Closed-form bounds for a benzenoid C₃₀H₁₆ hydrocarbon of eight rings in the Hubbard model

The molecule is C₃₀H₁₆, with the SMILES c1ccc2c(c1)c1cccc3c4cccc5c6ccccc6c6ccc2c(c13)c6c54. Its 30 carbons, numbered in that order, have one π orbital each, and the 37 bonds are 1–2–3–4–5–6, 7–8–…–28, 29–30, 1–6, 4–26, 5–7, 7–28, 11–28, 12–30, 16–30, 17–22, 23–29 and 27–29. The Hamiltonian is H = −t Σ hᵢⱼ + U Σ nᵢ↑nᵢ↓, where hᵢⱼ = Σσ (c†ᵢσ cⱼσ + h.c.) hops along a bond. Here t = 1 and U = 3, so energies are in units of t.

We bracket E₀, the lowest energy of this finite lattice model with 30 π electrons, from the bond graph and its spectrum. Working figures are rounded, while bounds come from interval arithmetic.

Bounds are rounded outwards (lower ones down, upper ones up), and working figures to the nearest. Gaps and percentages come from the printed bounds.

The graph is bipartite, with the 15 atoms 1, 3, 5, 8, 10, 12, 14, 16, 18, 20, 22, 24, 26, 28 and 29 on one sublattice and 15 on the other, so by Lieb's theorem the ground state has spin 0. Its adjacency matrix A has no zero eigenvalues, and the eigenvalues are ±x, where y = x² solves y¹⁵ − 37y¹⁴ + 608y¹³ − … − 2025 = 0. So x = 2.6902, 2.3892, 2.1635, 1.9569, 1.8766, 1.4845, 1.4693, 1.3691, 1.2569, 1 (three times), 0.7562, 0.6173 and 0.5029. Dropping the repulsion gives E₀ ≥ −2Σx ≥ −43.066.

At half filling the repulsion equals 1.5Σ(nᵢ − 1)². Give each atom all of its repulsion and half of each hop. Its d neighbours act as one orbital with hopping √d/2, so that star's lowest energy is 0.75 − √(0.5625 + d). With 16 of degree 2 and 14 of degree 3, E₀ ≥ −16×0.8508 − 14×1.1375 = −29.5378.

Langer and Mattis's bound splits H − 22.5 by spin, into two copies of Tσ + 0.75Σsᵢ(nᵢσ − ½), where Tσ is one spin's hopping and sᵢ = 2nᵢ,−σ − 1 = ±1 is conserved. With s the diagonal matrix of those signs, each is at least −½tr√(A² + 0.5625 − 0.75(As + sA)). Changing sign on one sublattice reverses only the last term, so by concavity it can be dropped:
E₀ ≥ 22.5 − tr√(A² + 0.5625) ≈ 22.5 − 2(2.7928 + 2.5042 + 2.2898 + 2.0957 + 2.0209 + 1.6632 + 1.6496 + 1.5611 + 1.4637 + 3×1.2500 + 1.0651 + 0.9714 + 0.9030) = −26.9610, and the certified bound is E₀ ≥ −26.961.

For upper bounds, let the two spins fill the negative levels of −A with opposite staggered potentials ±Δ. At Δ = 0.8, with ω = √(x² + Δ²), each eigenvalue ±x contributes −x²/ω to the hopping energy and Δ/ω to the total staggered moment.

x | eigenvalues | ω | x²/ω | Δ/ω
2.6902 | 2 | 2.8066 | 2.5786 | 0.2850
2.3892 | 2 | 2.5196 | 2.2655 | 0.3175
2.1635 | 2 | 2.3067 | 2.0292 | 0.3468
1.9569 | 2 | 2.1141 | 1.8114 | 0.3784
1.8766 | 2 | 2.0400 | 1.7263 | 0.3922
1.4845 | 2 | 1.6863 | 1.3068 | 0.4744
1.4693 | 2 | 1.6730 | 1.2904 | 0.4782
1.3691 | 2 | 1.5857 | 1.1821 | 0.5045
1.2569 | 2 | 1.4899 | 1.0603 | 0.5369
1.0000 | 6 | 1.2806 | 0.7809 | 0.6247
0.7562 | 2 | 1.1008 | 0.5195 | 0.7267
0.6173 | 2 | 1.0105 | 0.3771 | 0.7917
0.5029 | 2 | 0.9449 | 0.2677 | 0.8467

The hopping energy is −37.5152, and the moment per atom is m = 0.53021. Each atom's double occupancy is (1 − mᵢ²)/4, and uneven moments only lower the total, so this spin-density wave's repulsion is at most 22.5(1 − m²) ≈ 16.1747, and E₀ ≤ −21.340. A self-consistent unrestricted determinant reaches −21.379, with |n↑ − n↓| = 0.59 (8, 10, 13, 15), 0.58 (3, 6, 18, 21, 24, 25), 0.56 (1, 2, 9, 14, 19, 20), 0.47 (4, 5, 7, 11, 12, 16, 17, 22, 23, 26) and 0.46 (27, 28, 29, 30) on the atoms in brackets.

The free determinant Φ can also be mixed with Σ(nᵢ↑ − ½)(nᵢ↓ − ½)Φ. Φ's bond orders pᵢⱼ = (sign A)ᵢⱼ are 0.636 (1–2), 0.690 (1–6), 0.691 (2–3), 0.600 (3–4), 0.559 (4–5), 0.434 (4–26), 0.602 (5–6), 0.430 (5–7), 0.612 (7–8), 0.549 (7–28), 0.669 (8–9), 0.665 (9–10), 0.615 (10–11), 0.428 (11–12), 0.548 (11–28), 0.591 (23–24), 0.557 (23–29), 0.700 (24–25), 0.484 (27–28) and 0.538 (27–29) up to symmetry. Before rounding, they have Σp⁴ = 4.832 over all pairs and Σp³ = 7.707 over bonds. By Wick's theorem the new state has norm² v = (30 + 2×4.832)/16 = 2.479, and lies (43.065 + 2×7.707)/(4v) = 5.897 above Φ. This two-state mixture has about −20.565 + 2.9485 − √(2.9485² + 9v), and gives E₀ ≤ −23.184.

A product of singlets puts the six-electron ground state on the hexagons {1, 2, 3, 4, 5, 6}, {7, 8, 9, 10, 11, 28}, {12, 13, 14, 15, 16, 30}, {17, 18, 19, 20, 21, 22} and {23, 24, 25, 26, 27, 29} (at most −4.4333 each). The other seven bonds average to zero, so E₀ ≤ −22.166.

With the two-state mixture, −26.961 ≤ E₀ ≤ −23.184, a gap of 16% of that state's binding energy from separate atoms. The ground state is also a trial state at any other U′, with energy E₀ + (U′ − 3)D, where D = Σ⟨nᵢ↑nᵢ↓⟩. Langer and Mattis's bound is −39.519 at U′ = 0.5 and −16.164 at U′ = 7.5, so (−16.164 + 23.184)/4.5 ≤ D ≤ (−23.184 + 39.519)/2.5. The mean double occupancy D/30 therefore lies between 0.052 and 0.218.